The occupation of π₅ in cyclooctatetraene from energy bounds alone

Cyclooctatetraene, C₈H₈, is the planar ring CH–CH–CH–CH–CH–CH–CH–CH, numbered 1 to 8 in that order. The ring atoms lie on a circle in the yz plane, with z pointing from its centre to the middle of C1–C2 and numbers increasing from +z towards +y, and outside bonds are radial. Its bonds, and their symmetric copies, are C1–C2 = 1.35, C2–C3 = 1.47 and C–H = 1.09 Å. Ĥ is the Coulomb Hamiltonian of 8 π electrons (48 more are frozen) in 8 orbitals: π₁² π₂² π₃² π₄² of Hartree–Fock (RHF) in cc-pVDZ, and the 4 virtual π combinations closest to the STO-3G space. Its rounded integrals define a finite-basis problem, not the continuum one. Energies are in mEh, with totals counted from E(RHF) = −307.525 Eh. The Fock levels are π₁ −482, π₂ −401, π₃ −401, π₄ −262, π₅ 113, π₆ 325, π₇ 325 and π₈ 466. Percentages are uncertified weights of vectors in excitations i → a of the RHF determinant (only the largest are listed).

ψ is the lowest of 468 ¹Ag states (in D₂h), and A is the occupation of π₅, the number of electrons in that orbital. Operators are projected on these states. Enclose ⟨A⟩ in ψ from the concavity of the lowest energy of Ĥ + λA, using a sharp floor under the second level and these trial states, found anew at each λ in fixed orbitals: configuration interaction truncated by excitation rank. Bounds are rounded outwards. Widths are taken from the printed bounds; other table entries, intermediate steps and diagnostics use unrounded values.

As exceptions, the worked example's bounds on ⟨A⟩, its δ, each λ* and ratios quoted in the text come from the printed numbers. The Ritz bound U is rounded up, and Temple's L down.

The RHF value is 0. A's spectrum lies between A₋ = 0 and A₊ = 2. With ψ as a trial state, the lowest ¹Ag level of Ĥ + λA obeys E₀(λ) ≤ E₀(0) + λ⟨A⟩. So ⟨A⟩ is enclosed by a Ritz bound U ≥ E₀(0) and Temple's L = E − σ²/(β − E) ≤ E₀(±λ), where E and σ are a trial state's mean energy and spread. β is the second level (at λ = 0, 66% π₄² → π₅²) rounded down, and is proved by an untimed Cholesky factorization after lifting the lowest state. λ is in mEh.

CISDTQ5 (421 functions) has U = −105.77. At λ = 100, L = −95.384 − 21.285²/(268 + 95.384) ≈ −96.64, so ⟨A⟩ ≥ (−96.64 + 105.77)/100 ≈ 0.09. At λ = −50, L = −113.755 − 28.204²/(27 + 113.755) ≈ −119.41, so ⟨A⟩ ≤ (−105.77 + 119.41)/50 ≈ 0.28.
λ | E | σ | β | L | ⟨A⟩
−200 | −260.49 | 29.0 | −135 | −267.18 | ≤ 0.81
−100 | −128.22 | 32.6 | −57 | −143.16 | ≤ 0.38
−50 | −113.76 | 28.2 | 27 | −119.41 | ≤ 0.28
−20 | −108.61 | 26.3 | 78 | −112.31 | ≤ 0.33
−10 | −107.14 | 25.7 | 95 | −110.43 | ≤ 0.47
0 | −105.78 | 25.2 | 112 | −108.70 | –
20 | −103.27 | 24.3 | 146 | −105.64 | ≥ 0.00
50 | −99.98 | 23.0 | 194 | −101.79 | ≥ 0.07
100 | −95.38 | 21.3 | 268 | −96.64 | ≥ 0.09
200 | −88.33 | 18.7 | 348 | −89.13 | ≥ 0.08
500 | −75.56 | 14.2 | 386 | −76.00 | ≥ 0.05

Summed over excited states, the uncertified curvature −E₀″(0) is χ = 2×0.211²/219 (66% π₄² → π₅²) + 2×0.131²/469 (8.6% π₂ π₄ → π₅ π₇) + 2×0.163²/558 (14% π₃ π₄² → π₅² π₇) + 2×0.144²/673 (12% π₂² → π₅²) + … ≈ 0.000823. If the uncertainty δ = U − L(0) = 2.93 and χ stayed constant, ±λ would give a width of 2δ/λ + χλ, which is least, 0.14, at λ* = √(5.86/0.000823) ≈ 84. Of the actual 0.19, rounding aside, about 64% comes from the errors of L, 31% from curvature and the rest from the error of U.

For each trial space, trying round λ in a range set by λ*, the excitation gap and A's spread, and with the width in units of 0.134, the distance from RHF's 0 to the uncertified true 0.134:
trial | dimension | ms each | δ | λ* | best λ tried | lower | upper | width
RHF | 1 | <0.1 | 700 | 1300 | 1000, −20 | A₋ | A₊ | 15
CISD | 47 | 0.4 | 61 | 390 | 1000, −500 | 0.0 | 2.0 | 15
CISDT | 147 | 0.9 | 58 | 380 | 1000, −500 | 0.0 | 1.7 | 13
CISDTQ | 321 | 5 | 3.4 | 91 | 100, −50 | 0.08 | 0.30 | 1.6
CISDTQ5 | 421 | 11 | 2.9 | 84 | 100, −50 | 0.09 | 0.28 | 1.4
CISDTQ56 | 465 | 11 | 0.052 | 11 | ±10 | 0.125 | 0.145 | 0.15

From CISDTQ5 to CISDTQ56, δ shrinks 56-fold and the width 9.5-fold. The largest changes of occupation from RHF are π₂ −0.070, π₃ −0.070, π₄ −0.117, π₅ +0.134 and π₆ +0.065 (uncertified).